CH₃ torsion in methacrylic acid: the A–E splitting

The CH₃ group of methacrylic acid (SMILES C=C(C)C(=O)O), with the dihedrals O(terminal)–C–C–C(also bonded to H and H) near 180° and O–C–O–H near 0°, turns about its C–C bond. In cm⁻¹, on 2π-periodic functions,

H = −5.41 d²/dφ² + V, V = 632(1 − cos 3φ)/2 − (1 − cos 6φ)/2.

V was fitted to MP2/def2-TZVP energies along a relaxed scan, and F = 5.41 comes from the reduced moment of inertia; the rounded numbers define H.

H mixes the waves exp(imφ) only within a class of m modulo 3. Let E_A and E_E be the lowest levels for m ≡ 0 and m ≡ 1, and bound δ = E_E − E_A. All claims are about this model, not about experiment.

Bounds, including derived ones, are rounded outwards (lower ones down, upper ones up). Widths, ratios and the difference of two Ritz values come from the printed numbers.

With c = cos 3φ, V = 315 − 316c + c² ≥ 0. The positive function exp(bc) has local energy Hψ/ψ = V + 48.69(bc − b²(1 − c²)). At b = 1.67 that is 179.2085 − 234.6877c + 136.7915c², least at c = 0.858, so by Barta's inequality both levels are at least 78.54.

In plane waves the diagonal is 5.41m² + 315.5, and m is coupled to m ± 3 by −158 and to m ± 6 by 0.25. For E_E keep the 5 waves m = −5, −2, 1, 4, 7, whose diagonal entries are 450.75, 337.14, 320.91, 402.06, 580.59. The lowest eigenvector of this block is about (0.251, 0.576, 0.658, 0.394, 0.126), and gives E_E ≤ 88.11.

Since V ≥ 0 and E_E ≤ 88.2, on the omitted waves H − E_E is at least the diagonal matrix 5.41m² − 88.2, which is 258.04 at m = −8, 452.8 at m = 10, 566.41 at m = −11 and 826.09 at m = 13, and larger beyond. Eliminating them (a Schur complement) therefore takes at most Σₘ H_am H_mb/(5.41m² − 88.2) from the block, as a matrix in a and b. The corners lose 158²/258.04 + 0.25²/566.41 = 96.745 at m = −5 and 158²/452.8 + 0.25²/826.09 = 55.133 at m = 7; the off-diagonal entries beside them lose −0.153 and −0.0872, and the diagonal loses 0.000242 at m = −2 and 0.000138 at m = 4. With 79.05 subtracted from its diagonal, the lowered block has the positive pivots 275.0, 167.5, 93.07, 55.57, 0.097. So E_E ≥ 79.05.

Keeping more waves of least |m| in each class gives:

waves | E_A | E_E | δ | width/final δ | time
1 | ≤ 315.5 | ≤ 321.0 | no bound | – | 2 ms
3 | [−77, 116] | [−1197, 119] | [−1313, 196] | 1800000 | 9 ms
5 | [81.57, 87.11] | [79.05, 88.11] | [−9, 7] | 19000 | 10 ms
7 | [84.27, 84.44] | [84.21, 84.52] | [−0.23, 0.25] | 580 | 30 ms
9 | [84.3226, 84.3252] | [84.3226, 84.3284] | [−0.0026, 0.0058] | 10 | 40 ms
11 | [84.323180, 84.323201] | [84.324003, 84.324060] | [0.000802, 0.000880] | 0.094 | 70 ms
13 | [84.323183230, 84.323183320] | [84.32401334, 84.32401364] | [0.00083002, 0.00083041] | 0.00047 | 80 ms
15 | [84.3231832407, 84.3231832410] | [84.3240133795, 84.3240133805] | [0.0008301385, 0.0008301398] | 1.6×10⁻⁶ | 100 ms

With 1 wave the omitted floor, 48.69 at |m| = 3, is not above the rounded upper bound 315.5, so E_A has no Schur bound. Barta's bound misses E_A by 5.8, or 7000 times δ, and the Schur bound overtakes it with 5 waves. The two levels' brackets separate with 11 waves. The difference of two Ritz values is no bound: with 9 waves it is 0.0032. For methacrylic acid the splitting is 24.886 to 24.887 MHz, 0.000153 of the free rotor's value 5.41 cm⁻¹.

Changing one thing at a time:

change | waves | E_A | δ | lower end/0.0008301385
CD₃ (F = 2.78) | 19 | [61.097, 61.098] | [2.429×10⁻⁶, 2.430×10⁻⁶] | 0.00293
CT₃ (F = 1.9) | 23 | [50.741, 50.742] | [3.308×10⁻⁸, 3.309×10⁻⁸] | 3.98×10⁻⁵
cos 6φ term dropped | 15 | [84.547, 84.548] | [0.000823007, 0.000823010] | 0.991
coefficient 632 lowered to 540 | 13 | [77.662, 77.663] | [0.002182, 0.002183] | 2.63
coefficient 632 raised to 730 | 15 | [90.900, 90.901] | [0.0003164, 0.0003165] | 0.381

Without the term in cos 6φ H is Mathieu's operator with q = 632/48.69 ≈ 12.9801. The deep-well formula 292.14·√(2/π)·q^(3/4)·exp(−4√q) gives 0.0008786, which is 1.07 times the certified 0.000823007.

Gaps and ratios use the printed bounds unless stated. Intermediate decimals and uncertified values are each rounded from full precision. The final splitting is the row with 15 waves.